Where Temple's bound loses for ¹A′, ³A′ and ³A″ in LiH₂³⁺ (triangle with sides R and 3R/2 at 60°, R = 1.25 bohr)

Two electrons move in the continuum around fixed nuclei: Li is a distance R from H(1) and H(2) is 3R/2 from it, at an angle of 60°, where R = 1.25. In atomic units Ĥ = h₁ + h₂ + 1/r₁₂, with h = −∇²/2 − 3/r_Li − 1/r_H(1) − 1/r_H(2). Energies omit the nuclear repulsion, 3/1.25 + 3/1.6536 + 1/1.875 ≈ 4.748. The point group is Cs, with Li at (−0.32, 0.31, 0), H(1) at (−0.32, −0.94, 0) and H(2) at (1.30, 0, 0). In each of the sectors ¹A′ (totally symmetric), ³A′ and ³A″ (transforming like z), the levels are E₀ ≤ E₁ ≤ …, with each multiplet counted once. How is a trial function's residual spread over kinetic energy, and what does weighting it gain?

Bounds are rounded outwards (lower ones and ρ down, upper ones up), and gaps and percentages come from the printed numbers. Gaps, w and w·m are rounded up, and shares of ‖r‖² down.

Certified lower bounds on the levels of h include −5.926 (1a′), −2.891 (2a′), −2.600 (3a′), −2.252 (1a″), −2.002 (4a′), −1.320 (2a″) and −1.286 (3a″). Their sums bound the levels of Ĥ, as the repulsion is positive. Bazley's projection, 1/r₁₂ ≥ (Q r₁₂ Q)⁻¹ with Q spanned by the pairs of 45 orbitals, restores part of it:

sector | some low configurations without repulsion | Bazley's E₀ ≥ | Bazley's E₁ ≥
¹A′ | (1a′)² −11.852, 1a′ 2a′ −8.817, 1a′ 3a′ −8.526 | −10.253 | −7.982
³A′ | 1a′ 2a′ −8.817, 1a′ 3a′ −8.526, 1a′ 4a′ −7.928 | −8.114 | −7.831
³A″ | 1a′ 1a″ −8.178, 1a′ 2a″ −7.246, 1a′ 3a″ −7.212 | −7.474 | −6.802

For a normalized ψ of K symmetrized correlated Gaussians, λ = ⟨Ĥ⟩ is an upper bound and r = (Ĥ − λ)ψ is the residual. If λ < ρ ≤ E₁, then (Ĥ − E₀)(Ĥ − ρ) ≥ 0, which gives Temple's E₀ ≥ λ − ‖r‖²/(ρ − λ). Even with half its kinetic energy, h is certified to stay above −11. So with T the electrons' kinetic energy and any s > 0, Ĥ + c ≥ (T + s)/2 for c = 22 + s/2. Dividing the product by Ĥ + c discounts the residual's short wavelengths, and gives the weighted bound E₀ ≥ λ − μ(ρ + c)/(ρ − λ) for a certified μ ≥ 2⟨r|(T + s)⁻¹|r⟩. Both norms are rounded up far enough to cover the rounding of λ.

Both norms come from m(t) = ⟨r|exp(−tT)|r⟩, in which kinetic energies above about 1/t are damped: ‖r‖² = m(0), and μ must be at least 2∫exp(−st)m(t)dt over t > 0. That integrand is convex, so trapezoids overestimate it, and any μ ≥ Σ w·m will do. The weight w is exp(−st) times the lengths of the intervals beside t, with 2/s for the unbounded one. Each sector's first table has m for several bases, and that sum for the largest, all rounded up. Its second compares some smaller bases' gaps with their error, estimated by the height δ of their λ above the best one.

¹A′ has ρ = −7.982, s = 5 and c = 24.5:

t | m, K = 16 | m, K = 64 | m, K = 256 | w | w·m
0 | 6.35 | 1.20 | 0.306 | 2.00×10⁻⁷ | 6.12×10⁻⁸
2×10⁻⁷ | not computed | not computed | 0.0395 | 1.00×10⁻⁶ | 3.95×10⁻⁸
1×10⁻⁶ | not computed | not computed | 0.00766 | 4.80×10⁻⁶ | 3.68×10⁻⁸
5×10⁻⁶ | not computed | 0.156 | 0.00210 | 1.90×10⁻⁵ | 3.99×10⁻⁸
2×10⁻⁵ | not computed | 0.0729 | 0.000781 | 9.50×10⁻⁵ | 7.42×10⁻⁸
0.0001 | 1.07 | 0.0273 | 0.000291 | 0.000480 | 1.40×10⁻⁷
0.0005 | 0.413 | 0.00818 | 0.000106 | 0.00190 | 2.02×10⁻⁷
0.002 | 0.168 | 0.00254 | 3.79×10⁻⁵ | 0.00941 | 3.57×10⁻⁷
0.01 | 0.0419 | 0.000637 | 9.23×10⁻⁶ | 0.0457 | 4.22×10⁻⁷
0.05 | 0.00913 | 0.000126 | 1.53×10⁻⁶ | 0.148 | 2.27×10⁻⁷
0.2 | 0.00147 | 2.01×10⁻⁵ | 2.13×10⁻⁷ | 0.203 | 4.33×10⁻⁸

The sum is at most 1.65×10⁻⁶. With μ = 1.65×10⁻⁶ and λ = −10.1418648 the gap is 1.65×10⁻⁶·16.518/2.1598648 ≤ 0.0000127, against Temple's 0.306/2.1598648 ≤ 0.142. So E₀ ∈ [−10.1418775, −10.1418648].

K | λ | δ | ‖r‖² | μ | Temple gap/δ | weighted gap/δ
4 | −10.082 | 0.0599 | 22.9 | 0.120 | 182 | 16
8 | −10.126 | 0.0159 | 13.2 | 0.0306 | 387 | 15
16 | −10.1386 | 0.00326 | 6.35 | 0.00708 | 903 | 17
32 | −10.14140 | 0.000465 | 3.40 | 0.00108 | 3386 | 18
64 | −10.141817 | 4.78×10⁻⁵ | 1.20 | 0.000121 | 11623 | 19

³A′ has ρ = −7.831, s = 5 and c = 24.5:

t | m, K = 16 | m, K = 64 | m, K = 256 | w | w·m
0 | 10.4 | 1.78 | 0.364 | 5.00×10⁻⁶ | 1.82×10⁻⁶
5×10⁻⁶ | not computed | not computed | 0.0183 | 2.00×10⁻⁵ | 3.66×10⁻⁷
2×10⁻⁵ | not computed | 0.351 | 0.00699 | 9.50×10⁻⁵ | 6.65×10⁻⁷
0.0001 | 4.83 | 0.155 | 0.00215 | 0.000480 | 1.04×10⁻⁶
0.0005 | 1.81 | 0.0486 | 0.000767 | 0.00190 | 1.46×10⁻⁶
0.002 | 0.584 | 0.0163 | 0.000316 | 0.00941 | 2.98×10⁻⁶
0.01 | 0.190 | 0.00438 | 9.62×10⁻⁵ | 0.0457 | 4.40×10⁻⁶
0.05 | 0.0387 | 0.000932 | 2.04×10⁻⁵ | 0.148 | 3.02×10⁻⁶
0.2 | 0.00695 | 0.000151 | 2.91×10⁻⁶ | 0.203 | 5.91×10⁻⁷

The sum is at most 1.64×10⁻⁵. With μ = 1.64×10⁻⁵ and λ = −8.10240 the gap is 1.64×10⁻⁵·16.669/0.27140 ≤ 0.00101, against Temple's 0.364/0.27140 ≤ 1.35. So E₀ ∈ [−8.10341, −8.10240].

K | λ | δ | ‖r‖² | μ | Temple gap/δ | weighted gap/δ
4 | −7.925 | 0.177 | 18.0 | 0.141 | 1082 | 141
8 | −8.039 | 0.0634 | 14.3 | 0.0997 | 1084 | 126
16 | −8.087 | 0.0154 | 10.4 | 0.0282 | 2638 | 119

³A″ has ρ = −6.802, s = 5 and c = 24.5:

t | m, K = 16 | m, K = 64 | m, K = 256 | w | w·m
0 | 5.37 | 1.49 | 0.361 | 5.00×10⁻⁶ | 1.81×10⁻⁶
5×10⁻⁶ | not computed | not computed | 0.0129 | 2.00×10⁻⁵ | 2.58×10⁻⁷
2×10⁻⁵ | not computed | 0.169 | 0.00492 | 9.50×10⁻⁵ | 4.68×10⁻⁷
0.0001 | 1.22 | 0.0586 | 0.00168 | 0.000480 | 8.07×10⁻⁷
0.0005 | 0.266 | 0.0159 | 0.000562 | 0.00190 | 1.07×10⁻⁶
0.002 | 0.106 | 0.00513 | 0.000248 | 0.00941 | 2.34×10⁻⁶
0.01 | 0.0419 | 0.00145 | 8.67×10⁻⁵ | 0.0457 | 3.97×10⁻⁶
0.05 | 0.00997 | 0.000313 | 2.07×10⁻⁵ | 0.148 | 3.07×10⁻⁶
0.2 | 0.00164 | 4.99×10⁻⁵ | 3.36×10⁻⁶ | 0.203 | 6.83×10⁻⁷

The sum is at most 1.45×10⁻⁵. With μ = 1.45×10⁻⁵ and λ = −7.463025 the gap is 1.45×10⁻⁵·17.698/0.661025 ≤ 0.000389, against Temple's 0.361/0.661025 ≤ 0.547. So E₀ ∈ [−7.463414, −7.463025].

K | λ | δ | ‖r‖² | μ | Temple gap/δ | weighted gap/δ
2 | −7.277 | 0.186 | 22.3 | 0.311 | 252 | 62
4 | −7.410 | 0.0530 | 16.1 | 0.0905 | 500 | 50
8 | −7.446 | 0.0170 | 7.32 | 0.0216 | 669 | 35

At most 2.72 m(t) of ‖r‖² can lie at kinetic energies T < 1/t, so the rest lies higher. That share is shown for the largest basis, using a lower bound on its ‖r‖². The table also gives the factors by which the error and the two norms fall as K grows, and the enclosure's width relative to the ionization energy (the ion's ground energy, from a separate trial function, less this level's upper bound: −5.923 + 10.141 = 4.218 for ¹A′, −5.923 + 8.102 = 2.179 for ³A′, −5.923 + 7.463 = 1.540 for ³A″).

sector | share of ‖r‖² | K | δ falls by | μ by | ‖r‖² by | width | seconds for the largest basis
¹A′ | 1 − 2.72·0.00766/0.305 ≥ 93% at T > 1000000 | 16 → 64 | 68 | 59 | 5.3 | 0.00030% | 48
³A′ | 1 − 2.72·0.0183/0.363 ≥ 86% at T > 200000 | 4 → 16 | 11 | 5.0 | 1.7 | 0.046% | 51
³A″ | 1 − 2.72·0.0129/0.359 ≥ 90% at T > 200000 | 2 → 8 | 11 | 14 | 3.0 | 0.025% | 89